Closed-form bounds for a benzenoid C₃₄H₂₀ hydrocarbon of eight rings in the Hubbard model

The molecule is C₃₄H₂₀, with the SMILES c1ccc2c(c1)ccc1cc3ccc4ccc5c(ccc6ccc7ccccc7c65)c4c3cc12. Its 34 carbons, numbered in that order, have one π orbital each, and the 41 bonds are 1–2–3–4–5–6, 7–8–…–30, 31–32–33–34, 1–6, 4–34, 5–7, 9–34, 11–32, 14–31, 17–30, 18–31, 21–30 and 24–29. The Hamiltonian is H = −t Σ hᵢⱼ + U Σ nᵢ↑nᵢ↓, where hᵢⱼ = Σσ (c†ᵢσ cⱼσ + h.c.) hops along a bond. Here t = 1 and U = 12, so energies are in units of t.

We bracket E₀, the lowest energy of this finite lattice model with 34 π electrons, from the bond graph and its spectrum. Working figures are rounded, while bounds come from interval arithmetic.

Bounds are rounded outwards (lower ones down, upper ones up), and working figures to the nearest. Gaps and percentages come from the printed bounds.

The graph is bipartite, with the 17 atoms 1, 3, 5, 8, 10, 12, 14, 16, 18, 20, 22, 24, 26, 28, 30, 32 and 34 on one sublattice and 17 on the other, so by Lieb's theorem the ground state has spin 0. Its adjacency matrix A has no zero eigenvalues, and the eigenvalues are ±x, where y = x² solves y¹⁷ − 41y¹⁶ + 758y¹⁵ − … − 2500 = 0. So x = 2.58625, 2.45932, 2.28922, 2.02703, 1.83943, 1.63100, 1.54633, 1.41421 (twice), 1.24565, 1.19914, 1 (twice), 0.73606, 0.64891, 0.56985 and 0.44910. Dropping the repulsion gives E₀ ≥ −2Σx ≥ −48.112.

At half filling the repulsion equals 6Σ(nᵢ − 1)². Give each atom all of its repulsion and half of each hop. Its d neighbours act as one orbital with hopping √d/2, so that star's lowest energy is 3 − √(9 + d). With 20 of degree 2 and 14 of degree 3, E₀ ≥ −20×0.3167 − 14×0.4642 = −12.8328.

Langer and Mattis's bound splits H − 102 by spin, into two copies of Tσ + 3Σsᵢ(nᵢσ − ½), where Tσ is one spin's hopping and sᵢ = 2nᵢ,−σ − 1 = ±1 is conserved. With s the diagonal matrix of those signs, each is at least −½tr√(A² + 9 − 3(As + sA)). Changing sign on one sublattice reverses only the last term, so by concavity it can be dropped:
E₀ ≥ 102 − tr√(A² + 9) ≈ 102 − 2(3.9609 + 3.8792 + 3.7737 + 3.6206 + 3.5190 + 3.4147 + 3.3751 + 2×3.3166 + 3.2483 + 3.2308 + 2×3.1623 + 3.0890 + 3.0694 + 3.0536 + 3.0334) = −12.4510, and the certified bound is E₀ ≥ −12.452.

For upper bounds, let the two spins fill the negative levels of −A with opposite staggered potentials ±Δ. At Δ = 5.8, with ω = √(x² + Δ²), each eigenvalue ±x contributes −x²/ω to the hopping energy and Δ/ω to the total staggered moment.

x | eigenvalues | ω | x²/ω | Δ/ω
2.58625 | 2 | 6.350 | 1.053 | 0.913
2.45932 | 2 | 6.300 | 0.960 | 0.921
2.28922 | 2 | 6.235 | 0.841 | 0.930
2.02703 | 2 | 6.144 | 0.669 | 0.944
1.83943 | 2 | 6.085 | 0.556 | 0.953
1.63100 | 2 | 6.025 | 0.442 | 0.963
1.54633 | 2 | 6.003 | 0.398 | 0.966
1.41421 | 4 | 5.970 | 0.335 | 0.972
1.24565 | 2 | 5.932 | 0.262 | 0.978
1.19914 | 2 | 5.923 | 0.243 | 0.979
1.00000 | 4 | 5.886 | 0.170 | 0.985
0.73606 | 2 | 5.847 | 0.093 | 0.992
0.64891 | 2 | 5.836 | 0.072 | 0.994
0.56985 | 2 | 5.828 | 0.056 | 0.995
0.44910 | 2 | 5.817 | 0.035 | 0.997

The hopping energy is −13.380, and the moment per atom is m = 0.9670. Each atom's double occupancy is (1 − mᵢ²)/4, and uneven moments only lower the total, so this spin-density wave's repulsion is at most 102(1 − m²) ≈ 6.621, and E₀ ≤ −6.758. A self-consistent unrestricted determinant reaches −6.762.

A product of singlets puts the six-electron ground state on the hexagons {1, 2, 3, 4, 5, 6}, {9, 10, 11, 32, 33, 34}, {14, 15, 16, 17, 18, 31} and {21, 22, 23, 24, 29, 30} (at most −1.3998 each) and the two-electron one on 7–8, 12–13, 19–20, 25–26 and 27–28 (6 − √40 = −0.32456 each). The other 12 bonds average to zero, so E₀ ≤ −7.221.

With the product of singlets, −12.452 ≤ E₀ ≤ −7.221, a gap of 72% of that state's binding energy from separate atoms. Redoing the closed-form constructions at other U, with Δ retuned (to 0, the free determinant, for U ≤ 2), gives:

U | E₀ ≥ | ≤ spin-density wave | ≤ product of singlets | gap to the best of these
0.5 | −44.102 | −43.861 | −37.928 | 0.55%
1 | −40.554 | −39.611 | −34.212 | 2.4%
2 | −34.658 | −31.111 | −27.817 | 11%
4 | −26.334 | −18.774 | −18.816 | 40%
8 | −17.151 | −10.004 | −10.553 | 63%
16 | −9.690 | −5.092 | −5.472 | 77%